Dicke model of 5 + 5 + 1 qubits with a diamagnetic term and a direct dipole coupling

Qubits with Pauli matrices X, Y, Z form groups of N = 5, 5 and 1, and Σₛ sums over group s. They couple to an untruncated mode through q = a + a† and yₛ = ΣₛXᵢ/√Nₛ. In units of a's quantum,
H = a†a + 0.125Σ₁Zᵢ + 0.25Σ₂Zᵢ + 2Σ₃Zᵢ + 0.25q² + 0.2qy₁ + 0.4qy₂ + 0.3qy₃ − 0.1y₁y₃.
Enclose the ground energy E over all spin sectors, and ⟨q²⟩.

Bounds are rounded outwards (lower ones down, upper ones up), and product states' energies are rounded up. Gaps come from the printed numbers.

With |A|² = A†A, a†a = |a − a†|²/4 + q²/4 − 1/2, so the commuting coordinates x = (q, y₁, y₂, y₃) have the potential xᵀKx/4, with K = [2, 0.4, 0.8, 0.6; 0.4, 0, 0, −0.2; 0.8, 0, 0, 0; 0.6, −0.2, 0, 0]. The qubits' splittings are Δ = 0.25, 0.5, 4. If each group were an oscillator (Holstein–Primakoff), the squared frequencies would be the eigenvalues of diag(1, 0.25, 0.5, 4)(K + diag(0, 0.25, 0.5, 4)), so z⁴ − 18.3125z³ + 35.800625z² − 3.85525z − 0.0337 = 0 and z ≈ −0.00813, 0.123, 2.09, 16.1. A negative root means that ⟨X⟩ = 0 is unstable at large N, so there is no estimate. A product state with ⟨X⟩ = 0.38, 0.346, 0.119, and each mode in its best Gaussian state, gives E ≤ −3.6723. Ritz's method on 936 permutation-symmetric states about ⟨X⟩ = 0 gives E ≤ −3.8053, a gain of C ≈ 0.133.

From below, subtract |A|²/4 for one operator A on each mode and each qubit, as if the ground state were a Gaussian in x.
For a: A = (a − a†) + 1.356q + 0.31y₁ + 0.476y₂ + 0.115y₃. Its commutator leaves (1.356 − 1)/2 = 0.178.
For a qubit of group 1: A = −icY + 0.546(X − y₁/√5) + (0.141q + 0.398y₁ − 0.124y₂ − 0.026y₃)/√5. Its own X has the weight 0.546 + (0.398 − 0.546)/5 = 0.5164, so c = 0.25/0.5164 ≈ 0.48412 makes the commutator supply 0.125Z. In the sum over the group, Σ(X − y/√N)² = N − y² and its cross terms cancel, so the group costs 5(c² + 0.546²)/4 ≤ 0.6657.
For a qubit of group 2: A = −icY + 0.771(X − y₂/√5) + (0.3q − 0.171y₁ + 0.591y₂ − 0.008y₃)/√5. Its own X has the weight 0.771 + (0.591 − 0.771)/5 = 0.735, so c = 0.5/0.735 ≈ 0.68027, and the cost is 5(c² + 0.771²)/4 ≤ 1.3216.
For the single qubit: A = −icY + 0.224q − 0.112y₁ − 0.026y₂ + 2.016y₃, with c = 4/2.016. Adding 2.021²(y₃² − 1)/4 = 0 makes its cost (c² + 2.021²)/4 ≤ 2.0054.
Let W's rows be the linear forms in x that end each A. What is left of K is
K + diag(0, 0.546², 0.771², 2.021²) − WᵀW = [0.001207, −0.00009, 0.000552, −0.001458; −0.00009, 0.001827, −0.000059, −0.000878; 0.000552, −0.000059, 0.002532, −0.00082; −0.001458, −0.000878, −0.00082, 0.00622].
That is positive semidefinite, with the nonzero pivots 0.0012, 0.0018, 0.0023, 0.0039, so E ≥ 0.178 − 0.6657 − 1.3216 − 2.0054 = −3.8147.

With more digits, and with parts of W left out:
restriction | lower bound | gap/C | time
no x in the mode's A (adiabatic) | −4.382 | 4.3 | 20 ms
W diagonal | −4.914 | 8.3 | 20 ms
no q in the qubits' A | −3.868 | 0.47 | 20 ms
no y in the mode's A | −4.145 | 2.6 | 20 ms
no restriction | −3.8109 | 0.042 | 20 ms

Re-optimized squares give H + 0.05q² ≥ −3.7564 and H − 0.05q² ≥ −3.8778. Subtracting E ≤ −3.8053 and dividing shows 0.978 ≤ ⟨q²⟩ ≤ 1.45 in the ground state, where a's vacuum has 1.

With one thing changed, and C taken afresh in each row:
change | product state's ⟨X⟩ | its energy | oscillator estimate | E | gap/C
mode–qubit couplings × 0.25 | 0, 0, 0 | −3.6678932 | −3.6760597 | [−3.6760355, −3.6760300] | 6.8e-4
× 0.5 | 0, 0, 0 | −3.667893 | −3.694896 | [−3.694637, −3.694596] | 0.0015
× 0.75 | 0, 0, 0 | −3.66789 | −3.73378 | [−3.73163, −3.73124] | 0.0062
× 1.5 | 0.923, 0.911, 0.494 | −4.519 | unstable | [−4.625, −4.565] | 1.3
× 2 | 0.977, 0.975, 0.715 | −6.400 | unstable | [−6.479, −6.428] | 1.8
each N × 4 | 0.38, 0.346, 0.119 | −15.310 | unstable | [−15.468, −15.456] | 0.082
each N × 20 | 0.38, 0.346, 0.119 | −77.382 | unstable | [−77.548, −77.508] | 0.32